Raising a lower bound a few operators at a time: two C–H σ bonds and one lone pair of the methyl anion with its C–H4 bond stretched to 2.15 Å

The methyl anion (CH₃⁻, SMILES [CH3-]), with its C–H4 bond stretched from 1.15 to 2.15 Å. Bond lengths in Å: C–H2 1.15. We keep 6 electrons in 5 atom-centred combinations of RHF/def2-SVP orbitals, and freeze the other 4. They are 1 = sp(C→H2), 2 = s(H2), 3 = p(C→H4), 4 = s(H4), 5 = sp(C).

Let a_p and b_p remove an up and a down electron from orbital p, and E_pq = a_p†a_q + b_p†b_q. Then H = Σ h_pq E_pq + ½ Σ (pq|rs) (E_pq E_rs − δ_qr E_ps) is defined by these rounded integrals, with h_pq = h_qp and (pq|rs) = (qp|rs) = (rs|pq). Any others are set to zero. That can drop small repulsion integrals, apart from their mean field, which we add to h. With that and the rounding, this H is only a model of the active space. Energies are in millihartree.
h11 = −2272, h22 = −1759, h33 = −2088, h44 = −1411, h55 = −2126, h12 = −368, h13 = −44, h14 = −6, h15 = −149, h23 = −5, h24 = −2, h25 = −80, h34 = −14, h35 = −74, h45 = −33
(11|11) = 783, (11|22) = 477, (11|33) = 588, (11|44) = 237, (11|55) = 528, (22|22) = 775, (22|33) = 358, (22|44) = 193, (22|55) = 320, (33|33) = 600, (33|44) = 273, (33|55) = 516, (44|44) = 574, (44|55) = 230, (55|55) = 614
(12|12) = 15, (13|13) = 57, (15|15) = 47, (23|23) = 5, (25|25) = 9, (34|34) = 8, (35|35) = 67, (45|45) = 2
(11|12) = 5, (11|13) = 7, (11|14) = −2, (11|15) = 44, (11|24) = −5, (11|25) = 4, (11|34) = −31, (11|45) = 3, (22|12) = 23, (22|13) = 2, (22|15) = 34, (22|23) = −12, (22|24) = −10, (22|25) = −36, (22|34) = −9, (22|35) = −9, (22|45) = 2, (33|12) = −12, (33|13) = 14, (33|15) = 14, (33|23) = 6, (33|24) = −2, (33|25) = 14, (33|34) = −25, (33|35) = 27, (33|45) = 3, (44|13) = 18, (44|15) = −2, (44|23) = 8, (44|25) = 4, (44|34) = −9, (44|35) = 32, (44|45) = −4, (55|12) = −20, (55|13) = −15, (55|14) = 2, (55|15) = 4, (55|23) = 5, (55|24) = −2, (55|25) = 27, (55|34) = −24, (55|35) = 3, (55|45) = 3
(12|15) = 7, (12|23) = −2, (12|25) = −3, (12|34) = 2, (12|35) = −4, (13|14) = −5, (13|23) = 2, (13|25) = −3, (13|34) = 3, (13|35) = 28, (13|45) = −3, (14|35) = −3, (15|23) = −3, (15|25) = −8, (15|34) = −2, (15|35) = −9, (23|35) = 5, (25|35) = 3, (34|35) = 4, (35|45) = −5

E₀ is the lowest energy of this finite-basis H for 6 electrons with total spin 0. ⟨H⟩ is linear in the moments γ_pq = ⟨E_pq⟩ and Γ(pq|rs) = ⟨E_pq E_rs⟩ − δ_qr γ_ps, the spin-free one- and two-electron reduced density matrices (RDMs). As H is real, we can take the state to be real, with γ_pq = γ_qp and Γ(pq|rs) = Γ(rs|pq) = Γ(qp|sr). Minimizing ⟨H⟩ over all values of the moments that meet a chosen set of necessary conditions is a semidefinite program, and gives a lower bound (the variational 2-RDM method, or bootstrap).

Our operators are the excitations E_pq, the triplet excitations M_pq = √6 b_p†a_q, the singlet pairs S_pq = b_q a_p + b_p a_q, the triplet pairs T_pq = √6 a_q a_p, the hole pairs S† and T†, and c_p = √2 a_p and c†. The square roots only clear fractions. Averaging a state over all directions of its spin leaves γ and Γ unchanged, so we always do so, for trial states too. Then γ and Γ determine the averages of our operators' products. Normal ordering gives
⟨M_pq†M_rs⟩ = 3δ_pr γ_qs − Γ(qp|rs) − 2Γ(qs|rp)
⟨S_pq†S_rs⟩ = Γ(pr|qs) + Γ(ps|qr)
⟨T_pq†T_rs⟩ = Γ(pr|qs) − Γ(ps|qr)
For holes, add 2δ_pq w_rs + 2δ_rs w_pq − δ_ps w_rq − δ_rq w_ps to each Γ(pq|rs), where w = δ − γ.

The N-representability conditions that we impose are:
- Sum rules, two for the number of electrons and one for the total spin: Σ γ_pp = 6, Σ_r Γ(pq|rr) = 5γ_pq and Σ_r Γ(pr|rq) = −γ_pq.
- Box bounds: 0 ≤ γ_pp ≤ 2, 0 ≤ Γ(pp|qq) ≤ 4, and any other γ is within ±1 and Γ within ±2.
- ⟨A†A⟩ ≥ 0 for each single operator A above.
- The square O†O has ⟨O†O⟩ ≥ 0 for every real combination O of the operators in a chosen basis, so that their moment matrix ⟨A†B⟩ is positive semidefinite. It has a block for each type of operator, and the constant 1 counts as type E. Complete blocks give the P (S, T), Q (S†, T†) and G (E, M) conditions.

This H is small enough to diagonalize, so we do that first. To make a trial state, we take the main kets of the exact lowest state, and optimize and round their amplitudes. This trial state, which we don't normalize, gives an upper bound. In its kets, pq creates the singlet pair a_p†b_q† + a_q†b_p†, and pp creates a_p†b_p†.
ψ = 100|12 44 55⟩ + 89|11 44 55⟩ + 82|12 34 55⟩ + 75|22 44 55⟩ + 70|22 34 55⟩ + 62|11 34 55⟩ + 23|12 33 55⟩ + 21|22 33 55⟩ + 17|11 33 55⟩ − 13|12 33 44⟩ − 11|11 33 44⟩ − 10|22 33 44⟩ − 5|12 33 45⟩ − 5|22 33 45⟩ − 4|11 22 34⟩ − 4|11 22 44⟩ + 4|13 24 55⟩ − 4|33 44 55⟩ − 3|11 25 44⟩ − 3|11 33 45⟩ − 2|11 24 55⟩ − 2|11 25 34⟩ − 2|15 22 44⟩ + 2|15 33 44⟩ + 2|25 33 44⟩ + |11 24 35⟩ + |13 22 45⟩
Its energy is U ≈ −6814.090, and its correlation energy, counted from the determinant of its most occupied natural orbitals, is 47. The orbitals hold 1.00, 1.00, 0.61, 1.41 and 1.98 electrons. By the gap we mean U minus the lower bound, and by a gain or loss a rise or fall of the lower bound. We also solve with complete blocks beforehand, and use that bound and E₀ to judge our progress and decide when to stop.

We start from the 26 operators that come nearest to annihilating ψ, and add 25 by a quick search that, after each solve, takes the candidate with the highest estimated gain per operator. That gives this basis:
Block E: E11, E13, E21, E22, E23, E44, E51, E52, E53, E54
Block M: all but M15, M33, M34, M35, M44 and M45
Block S: S33
Block S†: all but S14†, S23† and S24†
Block T: T12, T34
Block T†: all but T13†, T14†, T23† and T24†
Block c†: c5†
The bound is then −6849.7.

At each step we look for single operators or small groups that would rule out the current minimizer, and shortlist them, mainly by cheap estimates that use ψ. We try each candidate by solving again, and keep the one that raises the bound most per operator. Those that we show or work through are picked afterwards: the winner, and a sample that favours large gains and violations. Choices are made before rounding, and ties or very near ties are broken arbitrarily. Gains, losses and computed bounds follow from the rounded gaps, so a very small gain or loss shows as zero. Moments, matrix entries, weights and other diagnostics are each rounded from unrounded values, so they can disagree in the last digits, or show as zero when small. Numbers are computed in floating point unless they are called proved. Proved bounds are rounded outwards, and the windows between them come from the printed numbers, as do percentages. By the minimizer we mean the optimal moments, taken near their analytic centre if they aren't unique.

The dual solution is a certificate: it writes ⟨H⟩ as the bound plus nonnegative terms, such as weighted squares. A term's slack is its value in ψ, so the slacks add up to the gap and show where the bound, or ψ, falls short. In a tight certificate, an operator's square can therefore have a large weight only if the operator nearly annihilates ψ. A certificate's split into squares isn't unique, so squares that we quote in different places can come from different splits. If a square averages to −v at the minimizer, forcing it up to zero should raise the bound by about kv²/2, where k is its stiffness. A new operator often gains more than that, since it allows other squares too. One extra solve gives the stiffness of every square: 1/k = gᵀ(∇²Φ)⁻¹g, where g is the gradient of that average with respect to the independent moments, and Φ = −μ Σ log det is the interior-point solver's barrier, summed over the blocks and scalar inequalities, at the central path's point with μ = gap/200.

Step 1. The gap is 35.6. We try 35 candidates, and show 10.
Terms with most slack, taking at most one from each block: the square of E21 − 0.91 E22 + 0.66 E11 − 0.55 E44 + … with weight 51 has 7; the square of M22 + 0.83 M55 − 0.79 M43 + 0.64 M11 + … with weight 20 has 5.
The off-diagonal moments that lower the minimizer's energy most, relative to ψ, are γ25 = 0.08 (−0.01 in ψ; coefficient −160 in ⟨H⟩, counting every term with this moment), Γ(13|35) = −0.18 (−0.01 in ψ; coefficient 56 in ⟨H⟩), Γ(15|22) = −0.11 (0.01 in ψ; coefficient 68 in ⟨H⟩) and Γ(11|34) = 0.95 (0.83 in ψ; coefficient −62 in ⟨H⟩).
add | lowest eigenvector of the enlarged matrix | eigenvalue −v | eigenvector's square in ψ | k | kv²/2 | gain
E12 | 0.7 E11 − 0.4 E12 − 0.3 E44 + 0.3 E21 + … | −0.069 | 0.030 | 2700 | 6.4 | 7.9
E14 | 0.6 E53 − 0.6 E14 − 0.5 E23 + 0.2 E54 + … | −0.56 | 0.10 | 18 | 2.8 | 4.7
E34 | 0.6 E51 − 0.5 E11 + 0.4 E34 + 0.3 E44 + … | −0.20 | 0.11 | 51 | 1.0 | 3.3
E45 | 0.7 E53 + 0.5 E13 + 0.3 E23 − 0.2 E45 + … | −0.032 | 0.031 | 47 | <0.1 | 1.7
M33 | 0.7 M43 + 0.5 M52 + 0.4 M33 − 0.3 M51 + … | −0.27 | 0.10 | 140 | 5.1 | 7.2
M34 | 0.5 M51 + 0.5 M43 + 0.4 M34 + 0.3 M12 + … | −0.48 | 0.19 | 24 | 2.8 | 7.6
M44 | 0.6 M43 + 0.5 M52 − 0.4 M44 − 0.2 M51 + … | −0.24 | 0.10 | 120 | 3.5 | 7.2
S24† | 0.6 S45† + 0.6 S24† − 0.3 S13† + 0.3 S55† + … | −0.22 | 0.016 | 76 | 1.8 | 4.3
T13† | 0.8 T45† − 0.4 T13† − 0.3 T35† − 0.1 T15† + … | −0.53 | 0.42 | 5.7 | 0.8 | 2.9
T23†, T24† | 0.7 T24† + 0.5 T23† + 0.4 T45† − 0.3 T35† + … | −0.63 | 0.073 | 18 | 3.6 | 6.8
We keep E12, which moves an electron from s(H2) to sp(C→H2). The operator E12 − E11 takes an electron from the antibonding combination of s(H2) and sp(C→H2), φ2 − φ1 (where φ_p is orbital p), which holds only 0.02 electrons. So its square averages to only 0.069 in ψ, against 1.6 for E12 alone. The new certificate has E12 in the square of E11 + 0.78 E21 − 0.76 E22 − 0.55 E12 + …, with weight 92.

Step 2. The gap is 27.70. We try 33 candidates, and show 13.
(a) The minimizer has Γ(13|41) = −0.72 (−0.43 in ψ; coefficient −10 in ⟨H⟩) and Γ(33|44) = 0.67 (0.58 in ψ). For A = M43, B = M33 and C = M11,
⟨A†A⟩ = 3γ33 − 2Γ(33|44) − Γ(34|43) = 0.22
⟨A†B⟩ = −3Γ(33|34) = −0.62, ⟨B†B⟩ = 3γ33 − 3Γ(33|33) = 1.64
⟨A†C⟩ = −Γ(11|34) − 2Γ(13|41) = 0.48, ⟨B†C⟩ = −Γ(11|33) − 2Γ(13|31) = 0.11, ⟨C†C⟩ = 3γ11 − 3Γ(11|11) = 1.88
So O = A + 0.4B − 0.3C has ⟨O†O⟩ = −0.16, against 0.16 in ψ.
Adding M33 would give the enlarged matrix the lowest eigenvalue −0.25, whose eigenvector's square has stiffness 160, which suggests a gain of 5.0. It gains 6.51.
(b) The minimizer has Γ(13|41) = −0.72 (−0.43 in ψ; coefficient −10 in ⟨H⟩). For A = S14† and B = S13†,
⟨A†A⟩ = 2 − γ11 − γ44 + Γ(11|44) + Γ(14|41) = 0.39
⟨A†B⟩ = −γ34 + Γ(11|34) + Γ(13|41) = −0.61, ⟨B†B⟩ = 2 − γ11 − γ33 + Γ(11|33) + Γ(13|31) = 0.57
So O = A + 0.9B has ⟨O†O⟩ = −0.25, against 0.094 in ψ.
Adding S14† would give eigenvalue −0.22 and stiffness 11, so we expect 0.27. It gains 3.90.
(c) The minimizer has Γ(23|42) = −0.15 (−0.41 in ψ; coefficient 0 in ⟨H⟩) and Γ(22|34) = 0.71 (0.84 in ψ; coefficient −18 in ⟨H⟩). For A = T24† and B = T23†,
⟨A†A⟩ = 6 − 3γ22 − 3γ44 + Γ(22|44) − Γ(24|42) = 0.85
⟨A†B⟩ = −3γ34 + Γ(22|34) − Γ(23|42) = −1.68, ⟨B†B⟩ = 6 − 3γ22 − 3γ33 + Γ(22|33) − Γ(23|32) = 2.05
So O = A + 0.7B has ⟨O†O⟩ = −0.50, against 0.14 in ψ.
Adding T23† and T24† would give eigenvalue −0.51 and stiffness 22, so we expect 2.9. They gain 5.83, and separately they gain 1.36 and 2.23.
Gains from other candidates: E24 → 3.39; E31 → 0.65; E41 → 0.62; E42 → 0.34; M15 → 4.43; M33 and M34 → 9.49; M34 → 5.68; S23† → 2.90; S24† → 3.14; T24† → 2.23.
We keep M33, which flips the spin in p(C→H4). To see why M43 and M33 go together, note that M43|12 33 55⟩ = −M33|12 34 55⟩. These kets have amplitudes 23 and 82 in ψ, so they cancel in M43 + 0.28 M33. Its square averages to 0.0083 in ψ, against 0.14 for M43 alone. The new certificate has M33 in the square of M43 − 0.6 M11 − 0.43 M55 + 0.38 M33 + …, with weight 27, and its cross terms with M33 supply 24 of the coefficient 57 of Γ(13|31) in ⟨H⟩.

Step 3. The gap is 21.19. We try 31 candidates, and show 7.
(a) The minimizer has Γ(14|35) = 0.31 (−0.01 in ψ; coefficient −6 in ⟨H⟩) and Γ(25|35) = −0.14 (0.00 in ψ; coefficient 6 in ⟨H⟩). For A = M15, B = M25, C = M43 and D = M53,
⟨A†A⟩ = 3γ55 − 2Γ(11|55) − Γ(15|51) = 2.89
⟨A†B⟩ = −2Γ(12|55) − Γ(15|52) = −2.84, ⟨B†B⟩ = 3γ55 − 2Γ(22|55) − Γ(25|52) = 2.93
⟨A†C⟩ = −2Γ(14|35) − Γ(15|34) = −0.42, ⟨B†C⟩ = −2Γ(24|35) − Γ(25|34) = −0.02, ⟨C†C⟩ = 3γ33 − 2Γ(33|44) − Γ(34|43) = 0.19
⟨A†D⟩ = −3Γ(15|35) = −0.05, ⟨B†D⟩ = −3Γ(25|35) = 0.43, ⟨C†D⟩ = −2Γ(33|45) − Γ(34|53) = −0.03, ⟨D†D⟩ = 3γ33 − 2Γ(33|55) − Γ(35|53) = 0.16
So O = A + B + 0.9C − 0.8D has ⟨O†O⟩ = −1.0, against 0.26 in ψ.
Adding M15 would give eigenvalue −0.38 and stiffness 0.16, so we expect 0.01. It gains 4.39.
(b) The minimizer has Γ(25|35) = −0.14 (0.00 in ψ; coefficient 6 in ⟨H⟩). For A = S55†, B = S23† and C = S13†,
⟨A†A⟩ = 4 − 4γ55 + 2Γ(55|55) = 0.08
⟨A†B⟩ = 2Γ(25|35) = −0.29, ⟨B†B⟩ = 2 − γ22 − γ33 + Γ(22|33) + Γ(23|32) = 0.77
⟨A†C⟩ = 2Γ(15|35) = 0.03, ⟨B†C⟩ = −γ12 + Γ(12|33) + Γ(13|32) = −0.69, ⟨C†C⟩ = 2 − γ11 − γ33 + Γ(11|33) + Γ(13|31) = 0.61
So O = A + 0.9B + 0.7C has ⟨O†O⟩ = −0.35, against 0.089 in ψ.
Adding S23† would give eigenvalue −0.20 and stiffness 40, so we expect 0.80. It gains 2.59.
Gains from other candidates: E32 → 0.26; E33 → 3.07; E35 and E41 → 2.56; S24† → 1.53; T14† → 0.99.
We keep M15, which moves an electron from sp(C) to sp(C→H2) and flips its spin. The operator M15 + M25 puts an electron into the bonding combination of sp(C→H2) and s(H2), φ1 + φ2, which already holds 1.98 electrons. So its square averages to only 0.13 in ψ, against 3.0 for M15 alone. The new certificate has M15 in the square of M55 + 0.75 M25 + 0.73 M15 + 0.73 M52 + …, with weight 18, and its cross terms with M15 supply all of the coefficient −40 of Γ(12|55) in ⟨H⟩.

Step 4. The gap is 16.80. We try 33 candidates.
Terms with most slack: the square of M32 + 0.95 M41 − 0.89 M31 − 0.8 M42 + … with weight 16 has 3.9; the square of E11 + 0.84 E21 − 0.84 E22 − 0.53 E12 + … with weight 90 has 2.3.
Off the diagonal, the energy is lowered most by Γ(13|35) = −0.07 (−0.01 in ψ; coefficient 56 in ⟨H⟩), γ35 = 0.053 (0.033 in ψ; coefficient −148 in ⟨H⟩), Γ(11|34) = 0.87 (0.83 in ψ; coefficient −62 in ⟨H⟩) and γ25 = 0.005 (−0.008 in ψ; coefficient −160 in ⟨H⟩).
As a check, we then solve for each operator not yet in block E, with these gains: the constant → 3.80; E14 → 0.31; E15 → 0.87; E24 → 0.52; E25 → 0.83; E31 → 0.32; E32 → 0.17; E33 → 2.87; E34 → 0.82; E35 → 0.67; E41 → 0.09; E42 → 0.06; E43 → 0.64; E45 → 0.63; E55 → 0.03.
And for each not yet in block M: M34 → 3.39; M35 → 0.44; M44 → 0.00; M45 → 0.65.
And for each not yet in block S†: S14† → 1.74; S23† → 1.11; S24† → 0.84.
And for each not yet in block T†: T13† → 0.21; T14† → 0.57; T23† → 0.29; T24† → 0.37.
The same check in block T gives only gains that round to zero.
The best of these is also the best of our candidates. We keep the constant.

Step 5. The gap is 13.00. We try 30 candidates, and show 10.
Slack in each block or other part of the certificate, leaving out any that rounds to zero: E 1.9, M 8.0, S† 2.7, T† 0.4.
(a) The minimizer has Γ(14|35) = 0.14 (−0.01 in ψ; coefficient −6 in ⟨H⟩) and Γ(13|35) = −0.07 (−0.01 in ψ; coefficient 56 in ⟨H⟩). For A = M51, B = M33 and C = M34,
⟨A†A⟩ = 3γ11 − 2Γ(11|55) − Γ(15|51) = 0.06
⟨A†B⟩ = −2Γ(13|35) − Γ(15|33) = 0.14, ⟨B†B⟩ = 3γ33 − 3Γ(33|33) = 1.64
⟨A†C⟩ = −2Γ(14|35) − Γ(15|34) = −0.19, ⟨B†C⟩ = 3γ34 − 3Γ(33|34) = 1.99, ⟨C†C⟩ = 3γ44 − 2Γ(33|44) − Γ(34|43) = 2.45
So O = A − 0.8B + 0.7C has ⟨O†O⟩ = −0.41, against 0.052 in ψ.
Adding M34 would give eigenvalue −0.33 and stiffness 25, so we expect 1.4. It gains 2.52.
(b) The minimizer has Γ(44|55) = 2.72 (2.78 in ψ) and Γ(45|54) = −1.35 (−1.39 in ψ; coefficient 2 in ⟨H⟩). For A = T45† and B = T23†,
⟨A†A⟩ = 6 − 3γ44 − 3γ55 + Γ(44|55) − Γ(45|54) = 0.001
⟨A†B⟩ = Γ(24|35) − Γ(25|34) = −0.26, ⟨B†B⟩ = 6 − 3γ22 − 3γ33 + Γ(22|33) − Γ(23|32) = 2.07
So O = A + 0.1B has ⟨O†O⟩ = −0.030, against 0.027 in ψ.
Adding T23† would give eigenvalue −0.040 and stiffness 130, so we expect 0.10. It gains 0.34.
Gains from other candidates: E15 → 0.94; E24 → 0.91; E45 → 0.65; S14† → 1.43; S23† → 1.07; T14† → 0.40; T14† and T23† → 1.37; T23† and T24† → 1.15.
We keep M34, which moves an electron from s(H4) to p(C→H4) and flips its spin. The operator M34 − 1.6 M33 takes an electron from the combination of orbitals φ4 − 1.6φ3, which holds only 0.09 electrons. So its square averages to only 0.24 in ψ, against 2.5 for M34 alone. The new certificate has M34 in the square of M33 + 0.9 M43 − 0.58 M34 + 0.28 M53 + …, with weight 23.

Step 6. The gap is 10.48. We try 28 candidates, and show 8.
Off the diagonal, the energy is lowered most by γ35 = 0.053 (0.033 in ψ; coefficient −148 in ⟨H⟩), γ25 = 0.007 (−0.008 in ψ; coefficient −160 in ⟨H⟩) and Γ(13|31) = −0.35 (−0.31 in ψ; coefficient 57 in ⟨H⟩).
The minimizer has γ33 = 0.631 (0.609 in ψ) and γ25 = 0.007 (−0.008 in ψ; coefficient −160 in ⟨H⟩). For A = T35†, B = T23†, C = T14† and D = T13†,
⟨A†A⟩ = 6 − 3γ33 − 3γ55 + Γ(33|55) − Γ(35|53) = 0.008
⟨A†B⟩ = 3γ25 + Γ(23|35) − Γ(25|33) = 0.073, ⟨B†B⟩ = 6 − 3γ22 − 3γ33 + Γ(22|33) − Γ(23|32) = 2.07
⟨A†C⟩ = Γ(13|45) − Γ(15|43) = −0.030, ⟨B†C⟩ = Γ(12|43) − Γ(13|42) = 1.258, ⟨C†C⟩ = 6 − 3γ11 − 3γ44 + Γ(11|44) − Γ(14|41) = 0.89
⟨A†D⟩ = 3γ15 + Γ(13|35) − Γ(15|33) = −0.020, ⟨B†D⟩ = −3γ12 + Γ(12|33) − Γ(13|32) = −2.02, ⟨C†D⟩ = −3γ34 + Γ(11|34) − Γ(13|41) = −1.16, ⟨D†D⟩ = 6 − 3γ11 − 3γ33 + Γ(11|33) − Γ(13|31) = 2.03
So O = A − 0.7B + 0.5C − 0.46D has ⟨O†O⟩ = −0.087, against 0.041 in ψ.
Adding T13†, T14† and T23† would give eigenvalue −0.079 and stiffness 100, so we expect 0.31. They gain 1.10, and separately they gain 0.16, 0.30 and 0.10.
Other candidates:
add | eigenvector | −v | in ψ | k | kv²/2 | gain
E24 | 0.5 E11 + 0.5 E54 + 0.3 E24 + 0.3 E21 + … | −0.0031 | 0.018 | 1900 | 0.01 | 0.04
E25 | 0.5 E11 − 0.4 E22 − 0.4 E51 + 0.09 E25 + … | −0.0061 | 0.0074 | 13000 | 0.24 | 0.90
E43 | 0.5 E51 + 0.5 E44 − 0.5 E52 − 0.4 E43 + … | −0.013 | 0.0082 | 370 | 0.03 | 0.09
M35 | 0.4 M54 − 0.4 M53 + 0.3 M51 + 0.1 M35 + … | −0.035 | 0.028 | 510 | 0.31 | 0.50
M35, M45 | 0.4 M45 − 0.4 M21 + 0.3 M12 + 0.3 M22 + … | −0.091 | 0.025 | 32 | 0.13 | 1.09
M45 | 0.5 M53 + 0.3 M52 + 0.3 M12 + 0.2 M45 + … | −0.047 | 0.029 | 98 | 0.11 | 0.56
S23† | 0.5 S13† + 0.5 S35† + 0.4 S23† + 0.3 S34† + … | −0.018 | 0.0089 | 3500 | 0.57 | 0.82
We keep E25, which moves an electron from sp(C) to s(H2).

Step 7. The gap is 9.58. We try 27 candidates, and show 9.
Terms with most slack: the square of M51 + 0.85 M31 − 0.72 M32 + 0.63 M42 + … with weight 8.7 has 1.8; the square of S55† + 0.41 S15† + 0.32 S25† − 0.28 S35† + … with weight 93 has 1.0; the square of E22 + 0.41 E12 − 0.38 E21 − 1.22 + … with weight 340 has 0.8.
(a) The minimizer has Γ(15|42) = −0.05 (0.00 in ψ; coefficient 0 in ⟨H⟩) and Γ(24|52) = 0.05 (0.00 in ψ; coefficient 0 in ⟨H⟩). For A = M21, B = M22, C = M45 and D = M35,
⟨A†A⟩ = 3γ11 − 2Γ(11|22) − Γ(12|21) = 1.184
⟨A†B⟩ = 3γ12 − 3Γ(12|22) = 1.457, ⟨B†B⟩ = 3γ22 − 3Γ(22|22) = 1.819
⟨A†C⟩ = −Γ(12|45) − 2Γ(15|42) = 0.069, ⟨B†C⟩ = −Γ(22|45) − 2Γ(24|52) = −0.063, ⟨C†C⟩ = 3γ55 − 2Γ(44|55) − Γ(45|54) = 1.78
⟨A†D⟩ = −Γ(12|35) − 2Γ(15|32) = 0.002, ⟨B†D⟩ = −Γ(22|35) − 2Γ(23|52) = −0.022, ⟨C†D⟩ = −2Γ(34|55) − Γ(35|54) = −2.46, ⟨D†D⟩ = 3γ55 − 2Γ(33|55) − Γ(35|53) = 4.09
So O = A − 0.8B − 0.4C − 0.24D has ⟨O†O⟩ = −0.040, against 0.057 in ψ.
Adding M35 and M45 would give eigenvalue −0.089 and stiffness 35, so we expect 0.14. They gain 1.02, and separately they gain 0.48 and 0.63.
(b) The minimizer has γ33 = 0.632 (0.609 in ψ) and Γ(13|35) = −0.033 (−0.008 in ψ; coefficient 56 in ⟨H⟩). For A = S35†, B = S13† and C = S23†,
⟨A†A⟩ = 2 − γ33 − γ55 + Γ(33|55) + Γ(35|53) = 0.006
⟨A†B⟩ = −γ15 + Γ(13|35) + Γ(15|33) = −0.045, ⟨B†B⟩ = 2 − γ11 − γ33 + Γ(11|33) + Γ(13|31) = 0.589
⟨A†C⟩ = −γ25 + Γ(23|35) + Γ(25|33) = 0.029, ⟨B†C⟩ = −γ12 + Γ(12|33) + Γ(13|32) = −0.674, ⟨C†C⟩ = 2 − γ22 − γ33 + Γ(22|33) + Γ(23|32) = 0.778
So O = A + 0.8B + 0.7C has ⟨O†O⟩ = −0.022, against 0.011 in ψ.
Adding S23† would give eigenvalue −0.018 and stiffness 3400, so we expect 0.55. It gains 0.73.
Gains from other candidates: E15 → 0.13; E34 → 0.65; E45 → 0.31; M35 → 0.48; M45 → 0.63; T13†, T14† and T23† → 1.08; T24† → 0.27.
We keep S23†, which puts a singlet pair into s(H2) and p(C→H4). The operator S23† + S13† puts an electron into the bonding combination of s(H2) and sp(C→H2), φ2 + φ1, which already holds 1.98 electrons. So its square averages to only 0.030 in ψ, against 0.74 for S23† alone. The new certificate has S23† in the square of S35† + 0.66 S13† + 0.52 S23† + 0.31 S11† + …, with weight 43, and its cross terms with S23† supply −45 of the coefficient −160 of γ25 in ⟨H⟩.

Step 8. The gap is 8.85. We try 27 candidates, and show 8.
Slack by part: E 1.1, M 5.1, S† 2.1, T† 0.6.
add | eigenvector | −v | in ψ | k | kv²/2 | gain
E34 | 0.6 E11 + 0.4 E21 − 0.4 E44 − 0.2 E34 + … | −0.011 | 0.0074 | 5100 | 0.31 | 0.59
M35 | 0.5 M53 + 0.4 M23 − 0.4 M54 − 0.1 M35 + … | −0.035 | 0.023 | 550 | 0.34 | 0.69
M45 | 0.5 M53 + 0.4 M23 + 0.3 M12 + 0.2 M45 + … | −0.044 | 0.023 | 180 | 0.17 | 0.69
S11, S12, S34 | 0.7 S11 − 0.5 S12 + 0.5 S33 − 0.1 S34 | −0.016 | 0.016 | 940 | 0.12 | 0.12
S24† | 0.6 S24† − 0.5 S15† + 0.4 S45† − 0.4 S25† + … | −0.029 | 0.015 | 230 | 0.10 | 0.27
T13† | 0.8 T45† − 0.4 T35† − 0.4 T34† + 0.04 T13† + … | −0.0034 | 0.0046 | 3800 | 0.02 | 0.08
T13†, T14†, T23† | 0.5 T35† − 0.5 T25† + 0.4 T14† − 0.4 T23† + … | −0.049 | 0.018 | 81 | 0.10 | 0.56
T14† | 0.6 T35† + 0.4 T34† − 0.4 T45† + 0.1 T14† + … | −0.015 | 0.016 | 520 | 0.06 | 0.29
We keep M35, which moves an electron from sp(C) to p(C→H4) and flips its spin.

Step 9. The gap is 8.16. We try 25 candidates, and show 7.
add | eigenvector | −v | in ψ | k | kv²/2 | gain
E34 | 0.7 E11 + 0.4 E21 − 0.4 E44 − 0.1 E34 + … | −0.010 | 0.0065 | 5900 | 0.30 | 0.52
E45 | 0.6 E53 + 0.4 E11 − 0.4 E22 − 0.2 E45 + … | −0.018 | 0.010 | 640 | 0.10 | 0.30
M45 | 0.4 M45 − 0.4 M52 + 0.4 M51 + 0.3 M12 + … | −0.081 | 0.022 | 8.1 | 0.03 | 0.16
S11, S12, S34 | 0.7 S11 − 0.5 S12 + 0.5 S33 − 0.1 S34 | −0.015 | 0.016 | 840 | 0.09 | 0.10
S24† | 0.6 S55† + 0.6 S24† − 0.3 S15† + 0.2 S23† + … | −0.047 | 0.017 | 16 | 0.02 | 0.15
T13†, T14†, T23† | 0.6 T35† − 0.5 T23† + 0.4 T14† − 0.3 T25† + … | −0.055 | 0.019 | 99 | 0.15 | 0.74
T14† | 0.5 T35† − 0.5 T45† + 0.4 T34† + 0.1 T14† + … | −0.017 | 0.016 | 670 | 0.10 | 0.42
We keep E34, which moves an electron from s(H4) to p(C→H4). The new certificate has E34 in the square of E11 − 0.55 E12 + 0.54 E21 − 0.05 E34 + …, with weight 135, and its cross terms with E34 supply −12 of the coefficient −62 of Γ(11|34) in ⟨H⟩.

Step 10. The gap is 7.64. We try 24 candidates, and show 10.
(a) The minimizer has γ35 = 0.042 (0.033 in ψ; coefficient −148 in ⟨H⟩) and γ33 = 0.626 (0.609 in ψ). For A = T45†, B = T34† and C = T14†,
⟨A†A⟩ = 6 − 3γ44 − 3γ55 + Γ(44|55) − Γ(45|54) = 0.000
⟨A†B⟩ = 3γ35 + Γ(34|45) − Γ(35|44) = 0.000, ⟨B†B⟩ = 6 − 3γ33 − 3γ44 + Γ(33|44) − Γ(34|43) = 0.000
⟨A†C⟩ = 3γ15 + Γ(14|45) − Γ(15|44) = 0.063, ⟨B†C⟩ = −3γ13 + Γ(13|44) − Γ(14|43) = −0.06, ⟨C†C⟩ = 6 − 3γ11 − 3γ44 + Γ(11|44) − Γ(14|41) = 0.89
So O = A − 0.9B − 0.1C has ⟨O†O⟩ = −0.015, against 0.0075 in ψ.
Adding T14† would give eigenvalue −0.011 and stiffness 2600, so we expect 0.16. It gains 0.43.
(b) The minimizer has γ33 = 0.626 (0.609 in ψ) and Γ(14|43) = 0.038 (0.004 in ψ; coefficient 0 in ⟨H⟩). For A = T34†, B = T35†, C = T14† and D = T24†,
⟨A†A⟩ = 6 − 3γ33 − 3γ44 + Γ(33|44) − Γ(34|43) = 0.000
⟨A†B⟩ = −3γ45 + Γ(33|45) − Γ(34|53) = −0.001, ⟨B†B⟩ = 6 − 3γ33 − 3γ55 + Γ(33|55) − Γ(35|53) = 0.007
⟨A†C⟩ = −3γ13 + Γ(13|44) − Γ(14|43) = −0.058, ⟨B†C⟩ = Γ(13|45) − Γ(15|43) = −0.040, ⟨C†C⟩ = 6 − 3γ11 − 3γ44 + Γ(11|44) − Γ(14|41) = 0.888
⟨A†D⟩ = −3γ23 + Γ(23|44) − Γ(24|43) = 0.039, ⟨B†D⟩ = Γ(23|45) − Γ(25|43) = 0.010, ⟨C†D⟩ = −3γ12 + Γ(12|44) − Γ(14|42) = −0.877, ⟨D†D⟩ = 6 − 3γ22 − 3γ44 + Γ(22|44) − Γ(24|42) = 0.90
So O = A + B + 0.7C + 0.6D has ⟨O†O⟩ = −0.051, against 0.017 in ψ.
Adding T14† and T24† would give eigenvalue −0.022 and stiffness 560, so we expect 0.14. They gain 0.59, and separately they gain 0.43 and 0.24.
Gains from other candidates: E15 → 0.23; E24 → 0.04; E31, E32 and E42 → 0.73; E35 → 0.31; E43 → 0.19; M45 → 0.28; S24† → 0.20; T13† → 0.35.
We keep T14†, which puts a triplet pair into sp(C→H2) and s(H4).

Step 11. The gap is 7.21. We try 24 candidates, and show 8.
Off the diagonal, the energy is lowered most by Γ(13|31) = −0.35 (−0.31 in ψ; coefficient 57 in ⟨H⟩), Γ(13|53) = −0.030 (−0.010 in ψ; coefficient 56 in ⟨H⟩), Γ(13|13) = −0.027 (−0.008 in ψ; coefficient 57 in ⟨H⟩) and Γ(15|15) = −0.043 (−0.021 in ψ; coefficient 47 in ⟨H⟩).
add | eigenvector | −v | in ψ | k | kv²/2 | gain
E24 | 0.6 E13 − 0.4 E51 + 0.4 E54 + 0.3 E24 + … | −0.0047 | 0.017 | 1700 | 0.02 | 0.03
E35 | 0.5 E11 + 0.4 E53 − 0.4 E22 + 0.1 E35 + … | −0.011 | 0.0089 | 2000 | 0.12 | 0.33
E35, E45 | 0.5 E11 − 0.4 E22 − 0.4 E12 + 0.4 E21 + … | −0.020 | 0.010 | 360 | 0.07 | 0.34
M45 | 0.4 M41 + 0.4 M45 + 0.3 M21 + 0.3 M54 + … | −0.035 | 0.019 | 53 | 0.03 | 0.27
S11, S12, S34 | 0.7 S11 − 0.5 S12 + 0.5 S33 − 0.1 S34 | −0.017 | 0.017 | 710 | 0.10 | 0.10
S14† | 0.6 S55† + 0.4 S25† + 0.3 S45† − 0.3 S14† + … | −0.0059 | 0.0087 | 91 | <0.01 | 0.04
T13† | 0.8 T45† + 0.4 T34† + 0.3 T15† + 0.2 T13† + … | −0.015 | 0.013 | 420 | 0.05 | 0.21
T23† | 0.6 T14† + 0.5 T15† − 0.4 T23† + 0.3 T35† + … | −0.040 | 0.033 | 88 | 0.07 | 0.28
We keep E35, which moves an electron from sp(C) to p(C→H4).

Step 12. The gap is 6.88. We try 23 candidates, and show 6.
add | eigenvector | −v | in ψ | k | kv²/2 | gain
E15 | 0.6 E11 + 0.4 E51 − 0.3 E25 − 0.3 E15 + … | −0.0022 | 0.0058 | 18000 | 0.04 | 0.21
E31, E32, E42 | 0.7 E31 + 0.6 E42 − 0.3 E32 + 0.2 E51 + … | −0.027 | 0.014 | 1000 | 0.36 | 0.60
E43 | 0.5 E22 − 0.4 E21 + 0.4 E43 − 0.4 E44 + … | −0.019 | 0.0076 | 780 | 0.14 | 0.21
M45 | 0.4 M52 − 0.4 M51 − 0.3 M45 − 0.3 M54 + … | −0.035 | 0.014 | 17 | 0.01 | 0.28
T13†, T23† | 0.6 T23† − 0.5 T14† − 0.5 T35† + 0.3 T13† + … | −0.042 | 0.029 | 240 | 0.21 | 0.43
T23† | 0.6 T35† + 0.5 T14† + 0.4 T34† − 0.3 T23† + … | −0.026 | 0.026 | 220 | 0.07 | 0.22
We keep M45, which moves an electron from sp(C) to s(H4) and flips its spin. The operator M45 + 0.6 M35 puts an electron into the combination of orbitals φ4 + 0.6φ3, which already holds 1.93 electrons. So its square averages to only 0.28 in ψ, against 1.8 for M45 alone. The new certificate has M45 in the square of M41 − 0.78 M42 + 0.6 M13 + 0.38 M53 + 0.24 M45 + …, with weight 12, and its cross terms with M45 supply −6.8 of the coefficient −10 of Γ(35|45) in ⟨H⟩.

In tables, O combines the new operators, and perhaps some already in the basis, so that its square has a negative average at the minimizer.

Steps 13 to 16, showing only what we keep:
step | gap | add | O | ⟨O†O⟩ | in ψ | gain
13 | 6.60 | S14†, S24† | S24† + 0.7 S14† + 0.6 S45† | −0.010 | 0.018 | 0.49
14 | 6.11 | E43 | E22 − 0.8 E21 + 0.6 E43 − 0.5 E11 + 0.5 E12 − 0.5 E44 | −0.024 | 0.017 | 0.28
15 | 5.83 | E33 | E43 − 0.9 E44 + 0.7 E33 + 0.5 E52 − 0.2 E34 + 0.19 E11 | −0.0062 | 0.012 | 0.31
16 | 5.52 | S11, S12, S34, S55 | S11 + S33 − 0.8 S12 − 0.3 S34 + 0.1 S55 | −0.15 | 0.025 | 0.88

With 20 operators added, the bound is −6818.73 and the gap is 4.64. We stop here to keep the program small.

To judge what completing one block would gain, we can add up kv²/2 over the negative eigenvectors that it would have at the last minimizer:
block | lowest eigenvalue | Σ kv²/2 | gain
E | −0.017 | 0.50 | 0.95
M | 0 | 0 | 0.00
S | −0.010 | 0.04 | 0.19
T | 0.0006 | 0 | 0.00
T† | −0.015 | 0.14 | 0.29
Completing every block, which gives all of P, Q and G, would leave a gap of 3.00. Adding the T1 and T2 conditions as well, ⟨O†O + OO†⟩ ≥ 0 for every cubic O, would leave 0.378.

To see which of the first 15 choices still matter, we take each out of the final basis in turn:
operators | gain when added | loss if removed now
E12 | 7.9 | 5.92
M33 | 6.51 | 0.74
M15 | 4.39 | 1.05
1 | 3.80 | 1.60
M34 | 2.52 | 0.63
E25 | 0.90 | 0.59
S23† | 0.73 | 0.69
M35 | 0.69 | 0.12
E34 | 0.52 | 0.87
T14† | 0.43 | 0.19
E35 | 0.33 | 0.43
M45 | 0.28 | 0.08
S14†, S24† | 0.49 | 0.98
E43 | 0.28 | 0.53
E33 | 0.31 | 0.29

A cheaper search takes the candidate with the highest score per operator at each step, without trying the others. Let −v be the lowest eigenvalue that the candidate's block would have at the minimizer, and s the average in ψ of that eigenvector's square. To offset the factors √6, we divide the violations in blocks M, T and T† by 3 before comparing them. From the same start, each score picks up to 14 operators, and stops sooner if it finds no candidate that fits. These are its picks, and the gap after each:
By the violation v: E14 → 30.9; S23† → 29.78; E24 → 28.45; S24† → 27.15; S14† → 23.22; E12 → 16.06; E33 → 13.25; E43 → 12.81; E34 → 10.58; E15 → 9.56; M34 → 8.63; M44 → 8.27; E45 → 7.91; M15 → 7.12.
By the relative violation v/(v + s): S23† → 32.7; E24 → 28.53; S24† → 27.24; M33 → 23.19; M34 → 20.79; S14† → 19.27; M15 → 17.63; E12 → 11.32; E33 → 9.41; E43 → 9.30; E34 → 8.36; E55 → 7.06; E35 → 6.65; T14† → 6.51.
By their product v²/(v + s): E14 → 30.9; S23† → 29.78; E24 → 28.45; S24† → 27.15; S14† → 23.22; E12 → 16.06; E33 and E43 → 12.81; E34 → 10.58; M34 → 9.63; M44 → 9.17; M15 → 8.31; E45 → 7.85; E55 → 6.69.
By the estimate kv²/2, capped at gap × v/(v + s): E12 → 27.70; M33 → 21.19; E33 → 18.12; M34 → 15.24; M35 → 13.75; E35 → 13.01; S23† → 11.39; the constant → 10.55; E25 → 9.54; T24† → 9.12; E34 → 8.66; T14† → 8.15; E31 and E42 → 7.81.
The search above left 6.11 after 14 operators.

The sum-of-squares certificate for the conditions that we chose, rounded to rational numbers and verified in exact arithmetic, proves E₀ ≥ −6818.74. These are some of its main squares:
weight | operator | slack
358 | E22 − 0.4 E21 + 0.39 E12 − 1.19 + … | 0.49
106 | E11 − 0.41 E44 − 0.39 E12 − 0.62 + … | 0.23
85 | S12† + 0.63 S11† + 0.6 S22† − 0.08 S25† + … | 0.23
34 | M11 − 0.6 M55 + 0.57 M22 − 0.39 M15 + … | 0.35
15 | M55 + 0.64 M33 − 0.52 M34 − 0.48 M12 + … | 0.21
13 | M22 − 0.82 M52 − 0.72 M21 + 0.52 M12 + … | 0.19
Note that E11|12 44 55⟩ = 0.5 E44|12 44 55⟩. So this ket of ψ is annihilated by E11 − 0.5 E44. Its square averages to 0.53 in ψ, against 1.4 for E11 alone.

With the trial state, we have proved −6818.74 ≤ E₀ ≤ −6814.09, a window of 4.65, or 10% of ψ's correlation energy. Our earlier diagonalization gave E₀ ≈ −6814.45, so the lower bound is off by 4.29 and the upper by 0.36.